Hydrogen in a hard sphere with a magnetic field

In atomic units and without spin, H = ½(p + A)² − 1/r, with A = 5(−y, x, 0), in the continuum ball r < 1, with ψ = 0 at its wall. Enclose E, the lowest level with L_z = −2 and odd parity in z. Levels are counted within that sector.

Bounds are rounded outwards (lower ones and floors down, upper ones up). Gaps come from the printed numbers.

Split off U = 12.5(x² + y²), which is at least 0 in the ball. The rest, including 5L_z, separates, and local energies bound its first levels:
level | orbital | at least
1 | 4f | 12.89
2 | 6h | 32.37
3 | 5f | 42.39

Try f = r³(1 − r)Y(3, −2), where Y(ℓ, m) are normalized spherical harmonics with Condon–Shortley signs.
  (x² + y²)Y(3, −2) = r²[(2/3)Y(3, −2) − (2√11/33)Y(5, −2)], and ⟨r²⟩ = 15/26.
With ⟨½p²⟩ = 55/2 and ⟨1/r⟩ = 11/8, E ≤ 27.5 − 1.375 − 10 + 125/26 ≤ 20.94, and the variance is 420.8. Temple's bound E ≥ ⟨H⟩ − variance/(ρ − ⟨H⟩) needs a floor ρ under level 2 but above ⟨H⟩, and 32.37 is one.

To raise it, replace U by sU, so that every level rises with s. A floor ρ for one level then stays valid at larger s. There, each negative root of (H − ρ)v = μ(H − ρ)²v in a basis gives a floor ρ + 1/μ for one of the levels below (Lehmann). With 56 polynomials, and each s chosen beforehand from their Ritz values:
s | floor used | new floors, from level 1 | seconds, given the matrices
1 | 42.39 for level 3 | 16.77, 36.18 | 0.002
With ρ = 36.18 as the floor for level 2, the single function f gives about 20.933 − 420.8/15.25, so E ≥ −7. Four orthogonal functions, each normalized, do better:
function | row of H | row of H² | coefficient
r³(1 − r)Y(3, −2) | 20.9327, 13.1391, −1.5131, 0 | 858.997, 2061.576, −113.925, −66.363 | 50
r³(1 − r)(r − 3/4)Y(3, −2) | 13.1391, 59.7083, −0.7874, −1.1927 | 2061.576, 7827.974, −143.095, −265.116 | −13
r⁵(1 − r)Y(5, −2) | −1.5131, −0.7874, 45.9681, 25.9618 | −113.925, −143.095, 3894.051, 8071.629 | 3
r⁵(1 − r)(r − 13/16)Y(5, −2) | 0, −1.1927, 25.9618, 107.9554 | −66.363, −265.116, 8071.629, 27420.544 | −1
That mixture has ⟨H⟩ ≈ 45283.9972/2679 ≈ 16.9033, ⟨H²⟩ ≈ 781135.729/2679 ≈ 291.577 and variance 5.86, so 16.59 ≤ E ≤ 16.91.

Lehmann's lower bound is Temple's for the best mixture. Here it and Ritz's upper bound use polynomials in r, x, y and z that vanish at the wall, and Δ ≈ 19.4 is the distance to level 2.
degree | functions | Lehmann from 32.37 | Lehmann from 36.18 | Ritz | gap/Δ | seconds, given the matrices
4 | 1 | −16 | −7 | 21 | 1.4 | 0.002
5 | 2 | 16.49 | 16.59 | 16.90 | 0.016 | 0.003
6 | 4 | 16.66 | 16.70 | 16.83 | 0.0067 | 0.003
7 | 6 | 16.764 | 16.7709 | 16.7795 | 4.4e-4 | 0.003
8 | 9 | 16.7768 | 16.77758 | 16.77809 | 2.6e-5 | 0.003
10 | 16 | 16.7779139 | 16.7779145 | 16.7779160 | 7.7e-8 | 0.003

The best function has ⟨x² + y²⟩ ≈ 0.299 (f has 0.385), and its largest weights are 0.9958 on Y(3, −2), 0.0041 on Y(5, −2) and 5.7e-6 on Y(7, −2) (uncertified).

Scaling the applied field:
factor | steps in s | level 2's floor before | after | lower | upper
0.1 | 0 | 41.37 | 41.37 | 21.9360 | 21.9361
0.3 | 0 | 39.37 | 39.37 | 20.2571 | 20.2572
0.7 | 0 | 35.37 | 35.37 | 17.8339 | 17.8340
1 | 1 | 32.37 | 36.18 | 16.7779 | 16.7780
1.3 | 1 | 29.37 | 35.67 | 16.2945 | 16.2947